Three proposed lower bounds for one electron and charges 2 and 3/2 at R = 2.1

In atomic units and in the continuum, h = −∇²/2 − 2/r₁ − 3/(2r₂), with the centres fixed 2.1 apart. E is its lowest level.
Test these claims.
(a) By Teller's theorem the total energy, with the repulsion 3/2.1, is at least that of the separated parts, so E ≥ −2 − 3/2.1.
(b) The 1s orbital of the first centre is that atom's exact ground state, so perturbing it to first order gives E ≥ −2 − (3/2)·(1 − 5.2·e^(−8.4))/2.1.
(c) The first atom has at least −2, and by Newton's theorem its cloud feels at most (3/2)/2.1 from the other centre, so E ≥ −2 − (3/2)/2.1.

Final and intermediate bounds are rounded outwards (lower ones down, upper ones up) unless marked otherwise, with their coefficients and those of P rounded in the safe direction. The gap comes from the printed bounds.

1. A bound that holds. Put ξ = (r₁ + r₂)/2.1, η = (r₂ − r₁)/2.1, x = (1 − η)/2 and ψ = (ξ + c)^σ·e^(βη − pξ)P(x), with σ = 7.35/(2p) − 1. Then hψ/ψ + 2p²/2.1² = (GP/P − f)/(2r₁r₂), where y = 1/(ξ + c),
f = σ[2pc + σ + 1 − 2(p(c² − 1) + cσ)y + (σ − 1)(c² − 1)y²] and GP = x(1 − x)(4(p² − β²)P + 4βP′ − P″) + (1 − 2x)((2β − 1.05)P − P′).
By Barta's inequality, P > 0 and GP ≥ P·max f prove that h is at least −2p²/R², with R the distance between the centres. P comes from the power series, and a polynomial is nonnegative on [0, 1] if its coefficients' running sums are.
At p = 2.6, σ = 7.35/5.2 − 1 ≈ 0.41346, and c = 0.9 gives f ≤ 2.520 + 0.101y + 0.047y² ≤ 2.587 for 0 < y ≤ 1/1.9.
With β = 1.4, P = 1 − 0.9x + 2.4x² + 1.2x³ + 3.8x⁴ + 4.4x⁵ + 5.6x⁶ has GP − 2.587P = 0.063 + 0.0133x + 0.1812x² + 0.8356x³ + 0.5394x⁴ + 1.4172x⁵ + 291.5928x⁶ − 184.72x⁷ − 107.52x⁸, with running sums 0.063, 0.0763, 0.2575, 1.0931, 1.6325, 3.0497, 294.6425, 109.9225, 2.4025.
So E ≥ −2·2.6²/2.1² = −1352/441 ≥ −3.0658.

2. A trial state. Take e^(−2.25ξ)Y with Y = 1 + 1.2η + 1.5η² + η³ + 0.6η⁴. The volume element is (ξ² − η²)dξ dη. So for charges Z₁ and Z₂ and a decay rate w in ξ, ⟨h⟩ = 2⟨w²(ξ² − 1) + (1 − η²)Y′²/Y² − R(Z₁ + Z₂)ξ − R(Z₁ − Z₂)η⟩/(R²⟨ξ² − η²⟩), with separate averages over ξ and η. The weight e^(−4.5ξ) on ξ > 1 gives ⟨ξ⟩ = 11/9 and ⟨ξ²⟩ = 125/81. Also
Y² = 1 + 2.4η + 4.44η² + 5.6η³ + 5.85η⁴ + 4.44η⁵ + 2.8η⁶ + 1.2η⁷ + 0.36η⁸ and (1 − η²)Y′² = 1.44 + 7.2η + 14.76η² + 16.56η³ + 7.2η⁴ − 9.36η⁵ − 17.64η⁶ − 14.4η⁷ − 5.76η⁸.
The weight Y² has mean 4.09 on |η| < 1, and gives ⟨η⟩ = 5644/8589, ⟨η²⟩ ≈ 0.587014 and ⟨(1 − η²)Y′²/Y²⟩ = 464/409. So
⟨h⟩ ≈ 2(2.25²·0.54321 + 1.13447 − 7.35·1.22222 − 1.05·0.657120)/(2.1²(1.54321 − 0.587014)), and ⟨h⟩ ≤ −2.7455.

3. The claims.
(a) comes to −3.4285 (rounded up). That's true, as E ≥ −3.0658, but the argument fails. Teller's theorem is about the Thomas–Fermi functional, not the Schrödinger equation.
(b) comes to −2.7135 (rounded down), and is false: the trial state lies at least 0.032 below it. E is concave in the second charge, so its tangent is an upper bound.
(c) comes to −2.7143 (rounded down), and is false: the trial state lies at least 0.0312 below it. Newton's theorem needs a spherical cloud, and the electron can move towards the other centre.

Result: −3.0658 ≤ E ≤ −2.7455. The gap is 11.7% of the trial state's total binding, 2.7455.